Is (π⁺, π⁺, K⁻) bound?

With rounded mass ratios and Coulomb forces alone, (π⁺, π⁺, K⁻) has masses 1, 1 and 7/2 and charges 1, 1 and −1. In the 3D continuum (ħ = 1),
H = p₁²/2 + p₂²/2 + p₃²/7 + 1/r₁₂ − 1/r₁₃ − 1/r₂₃.
E is the bottom of the spectrum at zero total momentum, with no exchange symmetry imposed.

Final and intermediate bounds are rounded outwards (lower ones down, upper ones up), with their coefficients rounded in the safe direction and the limit on ε down. Percentages come from the printed numbers.

1. The threshold. The atom 13 has reduced mass 7/9 and energy −7/18, so binding means E < −7/18 ≈ −0.38889.

2. One exponential. Any state's mean energy bounds E from above. Put r₁₂ = x + y, r₁₃ = x + z, r₂₃ = y + z, with volume r₁₂r₁₃r₂₃ dx dy dz. For the weight exp(−αx − βy − γz), let Π = αβγ. In units of 1/Π³, the overlap (the integral of 1) is 2(α + β + γ)(αβ + αγ + βγ) − 4Π, and the integral of 1/r₁₂ is 2α²β² + (α + β + γ)Π. By parts, ψ = e^(−F) has ⟨p²⟩ = ⟨∇²F⟩/2. Between two exponentials with exponents a, b and a′, b′ at a particle, its p² gives (a + b)(a′ + b′) − (ab′ + a′b)(1 − cos θ), with θ the angle there, and the integral of 1 − cos θ₁ is 4α²(β + γ). Take ψ = exp(−r₁₃/2 − 6r₂₃).
ψ² has (α, β, γ) = (1, 12, 13), Π = 156 and overlap 2·26·181 − 4·156 = 8788. 1/r₁₂ gives 2·12² + 4056 = 4344, 1/r₁₃ gives 2·13² + 4056 = 4394 and 1/r₂₃ gives 2·156² + 4056 = 52728.
Then p₁² gives (1/2)·4394 = 2197, p₂² gives 6·52728 = 316368 and p₃² gives (1/2)·4394 + 6·52728 = 318565. The kinetic energy is (1/2)·2197 + (1/2)·316368 + (1/7)·318565 = 2867085/14 and the net attraction is −4344 + 4394 + 52728 = 52778.
Multiplying the exponents by λ gives ⟨H⟩ ≤ 23.3036λ² − 6.00568λ. At λ ≈ 0.1289, E ≤ −6.00568²/(4·23.3036) ≤ −0.38693. That is 0.50% above −7/18.

3. Two exponentials. Take ψ = φ + χ, with φ = exp(r₁₂ − 10r₁₃ − 4r₂₃) and χ = exp(r₁₂ − 4r₁₃ − 10r₂₃).
φ² has (α, β, γ) = (18, 6, 28), Π = 3024 and overlap 2·52·780 − 4·3024 = 69024. 1/r₁₂ gives 2·108² + 157248 = 180576, 1/r₁₃ gives 2·504² + 157248 = 665280 and 1/r₂₃ gives 2·168² + 157248 = 213696.
Then p₁² gives −180576 + 10·665280 = 6472224, p₂² gives −180576 + 4·213696 = 674208 and p₃² gives 10·665280 + 4·213696 = 7507584. The kinetic energy is (1/2)·6472224 + (1/2)·674208 + (1/7)·7507584 = 4645728 and the net attraction is −180576 + 665280 + 213696 = 698400.
φχ has (α, β, γ) = (12, 12, 28), Π = 4032 and overlap 2·52·816 − 4·4032 = 68736. 1/r₁₂ gives 2·144² + 209664 = 251136, 1/r₁₃ gives 2·336² + 209664 = 435456 and 1/r₂₃ gives 2·336² + 209664 = 435456. The three 1 − cos θ give 23040, 23040 and 75264.
Then p₁² gives 27·68736 + 14·23040 = 2178432, p₂² gives 27·68736 + 14·23040 = 2178432 and p₃² gives 196·68736 − 116·75264 = 4741632. The kinetic energy is (1/2)·2178432 + (1/2)·2178432 + (1/7)·4741632 = 2855808 and the net attraction is −251136 + 435456 + 435456 = 619776.
χ² mirrors φ², so φχ counts with the relative weight (3/4)³ = 27/64. The sums are about 98022 for the norm, 5850522 for the kinetic energy and 959868 for the attraction.
Multiplying the exponents by λ gives ⟨H⟩ ≤ 59.6859λ² − 9.79237λ. At λ ≈ 0.08203, E ≤ −9.79237²/(4·59.6859) ≤ −0.40164.

4. Bazley's lower bound. Dropping p₃²/7 leaves the masses 1 and 1 around a fixed centre. Without 1/r₁₂ the ground state is exp(−r₁₃ − r₂₃), at −1/2 − 1/2 = −1, and the next level is 3/8 higher. The bare ground state has ⟨r₁₂⟩ = 35/16, so by Cauchy–Schwarz 1/r₁₂ is at least 1/(35/16) times its projector. That lifts this one state and leaves the next level where it is.
E ≥ −1 + min(1/(35/16), 3/8) = −0.625.

Result: −0.625 ≤ E ≤ −0.40164. The system is bound by at least 0.40164 − 7/18 ≥ 0.01275, or about 3.3% of the atom's binding energy, which step 2's state missed. A large basis gives −0.40685 (uncertified), so the proof finds about 71% of the binding.
Step 3's state has ⟨1/r₁₂⟩ ≤ 0.240, ⟨1/r₁₃⟩ ≈ 0.522 and ⟨1/r₂₃⟩ ≈ 0.522. So it stays below −7/18 while the coefficient of 1/r₁₂ is under 1 + 0.01275/0.240 ≥ 1.053. Its symmetry also makes ⟨H⟩ the same for the inverse masses 1 ± ε, whose threshold is −(1/2)/(9/7 − ε). Since 9/7 − (1/2)/0.40164 > 0.040, those bind for all ε ≤ 0.040.